The Neumann gap of a polyomino of 17 squares

· · · · A ·
· B C D E ·
F G H I J K
L M N O · ·
· · P Q · ·

With ∂ψ/∂n = 0 on the boundary of these 17 unit squares, the continuum −∇² has λ₁ = 0. Bound λ₂. Does the Payne–Weinberger bound for convex regions survive?

Bounds are rounded outwards (lower ones down, upper ones up). Widths come from the printed bounds.

Let m be the mean of ψ on a square. Over adjacent pairs, Σ(m − m′)² ≤ ∫|∇ψ|², and the variance within the squares is at most ∫|∇ψ|²/π². Adding the variances between and within them gives 1/λ₂ ≤ 1/a + 1/π², where a is the gap of the squares' graph Laplacian.

Dropping BG, DI, EJ, LM, MN, NO and PQ leaves a tree. Join every pair of squares by its path. By Cauchy–Schwarz, 17/a is at most the largest total length of the paths through one link.

link | smaller side | sizes | each side's summed distances to it | total length
CH | ABCDE | 5, 12 | 7, 22 | 5×12 + 12×7 + 5×22 = 254
HI | IJKOQ | 5, 12 | 6, 23 | 5×12 + 12×6 + 5×23 = 247
GH | FGLM | 4, 13 | 4, 26 | 4×13 + 13×4 + 4×26 = 208
CD | ADE | 3, 14 | 3, 35 | 3×14 + 14×3 + 3×35 = 189
DE | AE | 2, 15 | 1, 49 | 2×15 + 15×1 + 2×49 = 143
FG | FL | 2, 15 | 1, 40 | 2×15 + 15×1 + 2×40 = 125
IJ | JK | 2, 15 | 1, 38 | 2×15 + 15×1 + 2×38 = 121
IO | OQ | 2, 15 | 1, 38 | 2×15 + 15×1 + 2×38 = 121
HN | NP | 2, 15 | 1, 31 | 2×15 + 15×1 + 2×31 = 107
AE | A | 1, 16 | 0, 64 | 16 + 64 = 80
FL | L | 1, 16 | 0, 55 | 16 + 55 = 71
JK | K | 1, 16 | 0, 53 | 16 + 53 = 69
OQ | Q | 1, 16 | 0, 53 | 16 + 53 = 69
NP | P | 1, 16 | 0, 46 | 16 + 46 = 62
GM | M | 1, 16 | 0, 42 | 16 + 42 = 58
BC | B | 1, 16 | 0, 40 | 16 + 40 = 56

So a ≥ 17/254 and λ₂ ≥ 0.0664. The full Laplacian has the diagonal (1, 2, 3, 3, 3, 2, 4, 4, 4, 3, 1, 2, 3, 4, 3, 2, 2). With 0.271 taken off it, the pivots are 0.729, 1.73, 2.15, 2.26, 0.916, 1.73, 2.37, 2.35, 2.22, 0.336, −2.24, 1.00, 0.686, 1.40, 2.60, 0.972, 0.044. Only K's is negative, so a > 0.271 and λ₂ ≥ 0.263. From above, try a bilinear ψ with these corner values:

  ·   ·   ·   ·  24  23   ·
  ·  −9  −5   4  18  22   ·
−17 −13  −6   3  13  20  24
−17 −15  −9  −2   7  20  24
−18 −16 −10  −6  −5   ·   ·
  ·   ·  −9  −8  −7   ·   ·

Summed from A to Q, ∫|∇ψ|² = (112 + 228 + 492 + 934 + 264 + 64 + 292 + 484 + 724 + 690 + 96 + 30 + 222 + 228 + 598 + 48 + 30)/6 = 2768/3, ∫ψ² = (17080 + 2562 + 282 + 3712 + 12120 + 8680 + 4306 + 682 + 1354 + 8436 + 17472 + 9816 + 5736 + 1752 + 364 + 2472 + 1536)/36 = 49181/18 and ∫ψ = 3/4. Without its mean, ψ gives λ₂ ≤ 0.338. On triangles of diameter h, Crouzeix–Raviart elements with Liu's correction, and conforming linear ones, give these lower and upper bounds:

h | edges | lower | upper | width/upper | time
1 | 113 | 0.288 | 0.339 | 15% | 7 ms
1/2 | 430 | 0.302 | 0.322 | 6.2% | 10 ms
1/4 | 1676 | 0.3082 | 0.3154 | 2.3% | 30 ms
1/8 | 6616 | 0.3103 | 0.3131 | 0.89% | 0.3 s (also bounding λ₃ to λ₆)

The farthest corners are 5 apart across and 4 in height. For a convex region, Payne and Weinberger would give λ₂ ≥ π²/41 ≥ 0.240. Here it happens to hold, since λ₂ ≥ 0.3103.